Barta and Temple with polynomials for a Coulomb-plus-quadratic potential in a ball

(a) A particle in the unit ball, with ψ = 0 on the boundary, has H = −∇² + V with V = 8r² − 1/r (ħ²/2m = 1). E₀ is its lowest energy. Enclose E₀.
(b) As in (a), with V = 8r² − 2/r.
(c) As in (a), with V = 8r² − 4/r.

Bounds are rounded outwards (lower ones down, upper ones up), the second level without V is rounded down, and energy variances are rounded up. Gaps and percentages come from the rounded numbers as printed.

(a) The ground state has no node, so work among radial states. Here ∇²ψ = ψ″ + 2ψ′/r, with weight r².

If ψ > 0 inside, Barta's inequality gives E₀ ≥ inf U, where U = Hψ/ψ.

For ψ = (1 − r)(1 − r/2) = 1 − 3r/2 + r²/2, Hψ = 2/r − 3/2 − r/2 + 8r² − 12r³ + 4r⁴, and
  r(2 − r)(U − 63/8) = 4 − 59r/4 + 63r²/8 + 16r³ − 8r⁴ = (r − 1/2)²[8r(1 − r) + 29/2] + (27/8)(r − 1/3)² ≥ 0
so E₀ ≥ 63/8 = 7.875.

Without V the second level of this sector is 4π² > 39. As for hydrogen, −(1/10)∇² − 1/r ≥ −(1/2)²/(1/10) = −5/2, which leaves 9/10 of the kinetic energy. As
  V + 1/r = 8r² ≥ 0
H's second level is E₁ ≥ 351/10 − 5/2 > 32 = ρ. If E₁ ≥ ρ, then (H − E₀)(H − ρ) ≥ 0, so a state of mean energy η < ρ and variance σ² gives Temple's bounds η − σ²/(ρ − η) ≤ E₀ ≤ η.

For ψ = 1 − 2r/3 − r² + 2r³/3, (H − 9)ψ = 1/(3r) − 7/3 − r + 49r²/3 − 34r³/3 − 8r⁴ + 16r⁵/3. Averaging over the normalized measure, ⟨rⁿ⟩ = 3/(n + 3). Then
  ‖ψ‖² = ⟨1 − 4r/3 − 14r²/9 + 8r³/3 + r⁴/9 − 4r⁵/3 + 4r⁶/9⟩ = 1 − 1 − 14/15 + 4/3 + 1/21 − 1/2 + 4/27 = 181/1890
  (ψ, (H − 9)ψ) = ⟨1/(3r) − 23/9 + 2r/9 + 176r²/9 − 205r³/9 − 157r⁴/9 + 296r⁵/9 − 28r⁶/9 − 32r⁷/3 + 32r⁸/9⟩ = 1/2 − 23/9 + 1/6 + 176/15 − 205/18 − 157/21 + 37/3 − 28/27 − 16/5 + 32/33 = 943/20790
  ‖(H − 9)ψ‖² = ⟨1/(9r²) − 14/(9r) + 43/9 + 140r/9 − 745r²/9 + 134r³/9 + 991r⁴/3 − 3412r⁵/9 − 1292r⁶/9 + 3200r⁷/9 − 512r⁸/9 − 256r⁹/3 + 256r¹⁰/9⟩ = 1/3 − 7/3 + 43/9 + 35/3 − 149/3 + 67/9 + 991/7 − 853/6 − 1292/27 + 320/3 − 512/33 − 64/3 + 256/39 = 8509/54054
so η = 9 + (943/20790)/(181/1890) = 18862/1991 and σ² = (8509/54054)/(181/1890) − (943/1991)² < 1.42. Thus E₀ ≥ 18862/1991 − 1.42/(32 − 18862/1991) > 9.410.

So 9.410 ≤ E₀ ≤ 9.474, a gap of 0.63% of the kinetic energy (10.1). Numerically (uncertified) E₀ ≈ 9.4521. On the same scale the lower bounds 7.875 and 9.410 miss it by 16% and 0.42%, and the upper by 0.22%.

(b) For ψ = (1 − r)(1 − r/2) = 1 − 3r/2 + r²/2, Hψ = 1/r − r + 8r² − 12r³ + 4r⁴, and
  r(2 − r)(U − 403/72) = 2 − 331r/36 + 403r²/72 + 16r³ − 8r⁴ = (r − 3/8)²[r(10 − 8r) + 128/9] + 19r/288 ≥ 0
so E₀ ≥ 403/72 > 5.597.

As for hydrogen, −(1/5)∇² − 2/r ≥ −1²/(1/5) = −5, which leaves 4/5 of the kinetic energy. As
  V + 2/r = 8r² ≥ 0
H's second level is E₁ ≥ 156/5 − 5 > 26 = ρ.

For ψ = 1 − r − r²/2 + r³/2, (H − 7)ψ = −2 + 2r + 21r²/2 − 23r³/2 − 4r⁴ + 4r⁵. Averaging over the normalized measure, ⟨rⁿ⟩ = 3/(n + 3). Then
  ‖ψ‖² = ⟨1 − 2r + 2r³ − 3r⁴/4 − r⁵/2 + r⁶/4⟩ = 1 − 3/2 + 1 − 9/28 − 3/16 + 1/12 = 25/336
  (ψ, (H − 7)ψ) = ⟨−2 + 4r + 19r²/2 − 24r³ + 13r⁴/4 + 19r⁵ − 31r⁶/4 − 4r⁷ + 2r⁸⟩ = −2 + 3 + 57/10 − 12 + 39/28 + 57/8 − 31/12 − 6/5 + 6/11 = −37/1848
  ‖(H − 7)ψ‖² = ⟨4 − 8r − 38r² + 88r³ + 321r⁴/4 − 547r⁵/2 + 257r⁶/4 + 176r⁷ − 76r⁸ − 32r⁹ + 16r¹⁰⟩ = 4 − 6 − 114/5 + 44 + 963/28 − 1641/16 + 257/12 + 264/5 − 228/11 − 8 + 48/13 = 10189/48048
so η = 7 + (−37/1848)/(25/336) = 1851/275 and σ² = (10189/48048)/(25/336) − (74/275)² < 2.78. Thus E₀ ≥ 1851/275 − 2.78/(26 − 1851/275) > 6.586.

So 6.586 ≤ E₀ ≤ 6.731, a gap of 1.4% of the kinetic energy (10.5). Numerically (uncertified) E₀ ≈ 6.7038. On the same scale the lower bounds 5.597 and 6.586 miss it by 11% and 1.1%, and the upper by 0.26%.

(c) For ψ = (1 − r)(1 − 11r/10 + 2r²/5) = 1 − 21r/10 + 3r²/2 − 2r³/5, Hψ = 1/(5r) − 3/5 − 6r/5 + 48r²/5 − 84r³/5 + 12r⁴ − 16r⁵/5, and
  r(10 − 11r + 4r²)(U − 3/8) = 2 − 31r/4 − 95r²/8 + 157r³/2 − 88r⁴ + 32r⁵ = (r − 3/8)²[32r(r − 1)² + (69/8 − 6r)] + 8(r − 79/256)² + 207/8192 ≥ 0
so E₀ ≥ 3/8 > 0.37.

As for hydrogen, −(1/3)∇² − 4/r ≥ −2²/(1/3) = −12, which leaves 2/3 of the kinetic energy. As
  V + 4/r = 8r² ≥ 0
H's second level is E₁ ≥ 26 − 12 = 14 = ρ.

For ψ = 1 − 5r/3 + 2r²/3, (H − 1)ψ = −2/(3r) + 5/3 − r + 22r²/3 − 40r³/3 + 16r⁴/3. Averaging over the normalized measure, ⟨rⁿ⟩ = 3/(n + 3). Then
  ‖ψ‖² = ⟨1 − 10r/3 + 37r²/9 − 20r³/9 + 4r⁴/9⟩ = 1 − 5/2 + 37/15 − 10/9 + 4/21 = 29/630
  (ψ, (H − 1)ψ) = ⟨−2/(3r) + 25/9 − 38r/9 + 91r²/9 − 236r³/9 + 292r⁴/9 − 160r⁵/9 + 32r⁶/9⟩ = −1 + 25/9 − 19/6 + 91/15 − 118/9 + 292/21 − 20/3 + 32/27 = −19/1890
  ‖(H − 1)ψ‖² = ⟨4/(9r²) − 20/(9r) + 37/9 − 118r/9 + 389r²/9 − 596r³/9 + 884r⁴/9 − 1856r⁵/9 + 256r⁶ − 1280r⁷/9 + 256r⁸/9⟩ = 4/3 − 10/3 + 37/9 − 59/6 + 389/15 − 298/9 + 884/21 − 232/3 + 256/3 − 128/3 + 256/33 = 661/2310
so η = 1 + (−19/1890)/(29/630) = 68/87 and σ² = (661/2310)/(29/630) − (19/87)² < 6.17. Thus E₀ ≥ 68/87 − 6.17/(14 − 68/87) > 0.31.

So 0.37 ≤ E₀ ≤ 0.79, a gap of 3.5% of the kinetic energy (11.9). Numerically (uncertified) E₀ ≈ 0.685. On the same scale the lower bounds 0.37 and 0.31 miss it by 2.6% and 3.2%, and the upper by 0.88%.